Ground-state bootstrap of a soft mode with three components

On the whole of ℝ³, with ħ = 1, H = ½(p_x² + p_y² + p_z²) + V and
  V = 3(x² + y² + z²) + (x² + y² + z²)² + 0.5(x²y² + x²z² + y²z²) − (x + y + z) − 2x².
Bound the ground energy E₀ on both sides.

Bounds, including derived ones, are rounded outwards (lower ones down, upper ones up). Widths, growth factors and percentages come from the printed numbers, and keep two significant digits.

Expanded, V = x⁴ + 2.5x²y² + 2.5x²z² + y⁴ + 2.5y²z² + z⁴ + x² + 3y² + 3z² − x − y − z. The ground state is invariant under (y, z) → (z, y). The partial derivatives of V are
  V_x = 4x³ + 5xy² + 5xz² + 2x − 1
  V_y = 5x²y + 4y³ + 5yz² + 6y − 1
  V_z = 5x²z + 5y²z + 4z³ + 6z − 1
Stationarity, ⟨[H, O]⟩ = 0, gives
  O = xp_x: ⟨p_x²⟩ = 4⟨x⁴⟩ + 5⟨x²y²⟩ + 5⟨x²z²⟩ + 2⟨x²⟩ − ⟨x⟩
  O = yp_y: ⟨p_y²⟩ = 5⟨x²y²⟩ + 4⟨y⁴⟩ + 5⟨y²z²⟩ + 6⟨y²⟩ − ⟨y⟩
  O = p_x: 4⟨x³⟩ + 5⟨xy²⟩ + 5⟨xz²⟩ + 2⟨x⟩ − 1 = 0
  O = p_y: 5⟨x²y⟩ + 4⟨y³⟩ + 5⟨yz²⟩ + 6⟨y⟩ − 1 = 0
  O = xp_y − yp_x: ⟨x³y⟩ − ⟨xy³⟩ + 4⟨xy⟩ − ⟨x⟩ + ⟨y⟩ = 0
So E₀ = ⟨ε⟩, with ε = 3x⁴ + 7.5x²y² + 7.5x²z² + 3y⁴ + 7.5y²z² + 3z⁴ + 2x² + 6y² + 6z² − 1.5x − 1.5y − 1.5z.

Every state has ⟨O†O⟩ ≥ 0, and the ground state also has ⟨O†[H, O]⟩ ≥ 0, as O cannot lower its energy. For O = ∂_x + W, with a polynomial W, these are ⟨P⟩ ≥ 0 and ⟨N⟩ ≥ 0, where
  P = xV_x + W² − W_x, N = ½V_xx − 2WV_x + 0.5|∇W|², and likewise in the other variables.

From below:
  O = ∂_x − 0.48 + 2.1x − 0.03y − 0.03z + 0.28x² + 0.04xy + 0.04xz + 0.28y² + 0.28z²: P₁ = 4.0784x⁴ + 0.0224x³y + 0.0224x³z + 5.1584x²y² + 0.0032x²yz + 5.1584x²z² + 0.0224xy³ + 0.0224xy²z + 0.0224xyz² + 0.0224xz³ + 0.0784y⁴ + 0.1568y²z² + 0.0784z⁴ + 1.176x³ + 0.1512x²y + 0.1512x²z + 1.1736xy² − 0.0048xyz + 1.1736xz² − 0.0168y³ − 0.0168y²z − 0.0168yz² − 0.0168z³ + 6.1412x² − 0.1644xy − 0.1644xz − 0.2679y² + 0.0018yz − 0.2679z² − 3.576x − 0.0112y − 0.0112z − 1.8696
  O = ∂_y − 0.36 − 0.02x + 2.9y − 0.01z + 0.13x² + 0.05xy + 0.13y² + 0.03yz + 0.13z²: P₂ = 0.0169x⁴ + 0.013x³y + 5.0363x²y² + 0.0078x²yz + 0.0338x²z² + 0.013xy³ + 0.003xy²z + 0.013xyz² + 4.0169y⁴ + 0.0078y³z + 5.0347y²z² + 0.0078yz³ + 0.0169z⁴ − 0.0052x³ + 0.752x²y − 0.0026x²z + 0.2848xy² − 0.0022xyz − 0.0052xz² + 0.754y³ + 0.1714y²z + 0.7534yz² − 0.0026z³ − 0.0932x² − 0.152xy + 0.0004xz + 14.3164y² − 0.0796yz − 0.0935z² − 0.0356x − 3.348y − 0.0228z − 2.7704
  O = ∂_z − 0.36 − 0.02x − 0.01y + 2.9z + 0.13x² + 0.05xz + 0.13y² + 0.03yz + 0.13z²: P₃ = 0.0169x⁴ + 0.013x³z + 0.0338x²y² + 0.0078x²yz + 5.0363x²z² + 0.013xy²z + 0.003xyz² + 0.013xz³ + 0.0169y⁴ + 0.0078y³z + 5.0347y²z² + 0.0078yz³ + 4.0169z⁴ − 0.0052x³ − 0.0026x²y + 0.752x²z − 0.0052xy² − 0.0022xyz + 0.2848xz² − 0.0026y³ + 0.7534y²z + 0.1714yz² + 0.754z³ − 0.0932x² + 0.0004xy − 0.152xz − 0.0935y² − 0.0796yz + 14.3164z² − 0.0356x − 0.0228y − 3.348z − 2.7704
  ε − 0.5P₁ − 0.5P₂ − 0.5P₃ = 0.9439x⁴ − 0.0177x³y − 0.0177x³z + 2.38575x²y² − 0.0094x²yz + 2.38575x²z² − 0.0177xy³ − 0.0192xy²z − 0.0192xyz² − 0.0177xz³ + 0.9439y⁴ − 0.0078y³z + 2.3869y²z² − 0.0078yz³ + 0.9439z⁴ − 0.5828x³ − 0.4503x²y − 0.4503x²z − 0.7266xy² + 0.0046xyz − 0.7266xz² − 0.3673y³ − 0.454y²z − 0.454yz² − 0.3673z³ − 0.9774x² + 0.158xy + 0.158xz − 0.9775y² + 0.0787yz − 0.9775z² + 0.3236x + 0.191y + 0.191z + 3.7052
This is 3.38 plus a sum of squares, whose exact Gram matrix has size 10.
Hence E₀ ≥ 3.38.

From above:
  O = ∂_x + 2.8x: N₄ = −22.4x⁴ − 28x²y² − 28x²z² − 5.2x² + 2.5y² + 2.5z² + 5.6x + 4.92
  O = ∂_y + 3.3y: N₅ = −33x²y² − 26.4y⁴ − 33y²z² + 2.5x² − 33.6y² + 2.5z² + 6.6y + 8.445
  O = ∂_z + 3.3z: N₆ = −33x²z² − 33y²z² − 26.4z⁴ + 2.5x² + 2.5y² − 33.6z² + 6.6z + 8.445
  −ε − 0.2N₄ − 0.16N₅ − 0.16N₆ − 0.09V_x − 0.05V_y − 0.05V_z = 1.48x⁴ + 3.38x²y² + 3.38x²z² + 1.224y⁴ + 3.06y²z² + 1.224z⁴ − 0.36x³ − 0.25x²y − 0.25x²z − 0.45xy² − 0.45xz² − 0.2y³ − 0.25y²z − 0.25yz² − 0.2z³ − 1.76x² − 1.524y² − 1.524z² + 0.2x + 0.144y + 0.144z − 3.4964
This is −4.06 plus a sum of squares, whose exact Gram matrix has size 10.
Hence E₀ ≤ 4.06.

Give weight 1 to x, y and z and weight 2 to each momentum. Both conditions, for all O up to a total weight, and stationarity, for products of two such O, form a semidefinite program in the moments. Its least and greatest ⟨H⟩ bound E₀, and its duals are checked exactly. The width between the bounds is relative to the zero-point energy, E₀ − min V ≈ 4.01.

constraints | free moments | lower | upper | width | seconds
⟨V⟩ with position moments only | 21 | −0.3619 | none | — | 0.02
weight 2, without ⟨O†[H, O]⟩ ≥ 0 | 18 | 3.41 | none | — | 0.03
weight 2 (13 operators) | 28 | 3.41 | 3.99 | 0.14 | 0.05
weight 3 (32 operators) | 78 | 3.64570 | 3.661 | 0.0038 | 0.4
weight 4 (71 operators) | 149 | 3.6466794 | 3.646728 | 1.2×10⁻⁵ | 5
weight 5 (140 operators) | 297 | 3.64668162 | 3.64668164 | 5.0×10⁻⁹ | 68

Trial states give E₀ ≤ 3.6534 (Hartree product) and E₀ ≤ 3.64668163 (24 oscillator states a variable). The bootstrap's upper bound passes the first at weight 4.

With constraints left out at weight 3, each bound's distance from the opposite end of the best interval, [3.64668162, 3.64668163], grows by the factor in brackets:

restriction | lower | upper
no O above weight 2 mixes variables | 3.593 (×55) | 3.734 (×6.1)
no O above weight 2 mixes three variables | 3.64569 (×1.0) | 3.661 (×1.0)
⟨O†O⟩ only without momenta | 1.95 (×1700) | 3.89 (×17)
⟨O†O⟩ only to weight 2 | 3.41 (×240) | 3.98 (×23)
no O of weight 3 acts on y or z | 3.49 (×160) | 3.86 (×15)

The same constraints bound other means. The further columns are uncertified.

mean of | certified at weight 3 | a loose optimum at weight 2, without ⟨O†[H, O]⟩ ≥ 0 | Hartree product state
x | [0.1659, 0.1700] | 0.15 | 0.17
y | [0.1019, 0.1032] | 0.098 | 0.10
x² | [0.2273, 0.2309] | 0.25 | 0.23
y² | [0.1689, 0.1702] | 0.18 | 0.17
xy | [0.0153, 0.0165] | 0.013 | 0.017
yz | [0.0093, 0.0105] | 0.0087 | 0.010
x⁴ | [0.1461, 0.1523] | 0.16 | 0.14
p_x² | [1.249, 1.263] | 1.08 | 1.25

The covariance of x and y is in [−0.0023, −0.0004], so they are anticorrelated. The variance of y is at least 0.158, so the dipole sum rule makes its polarizability at least 4 × 0.158² ≥ 0.099. A Gaussian with variances 0.2, 0.16 and 0.16, centred at (0.16, 0.1, 0.1), gives E₀ ≤ 3.6615, above the best upper bound by 0.37% of the zero-point energy.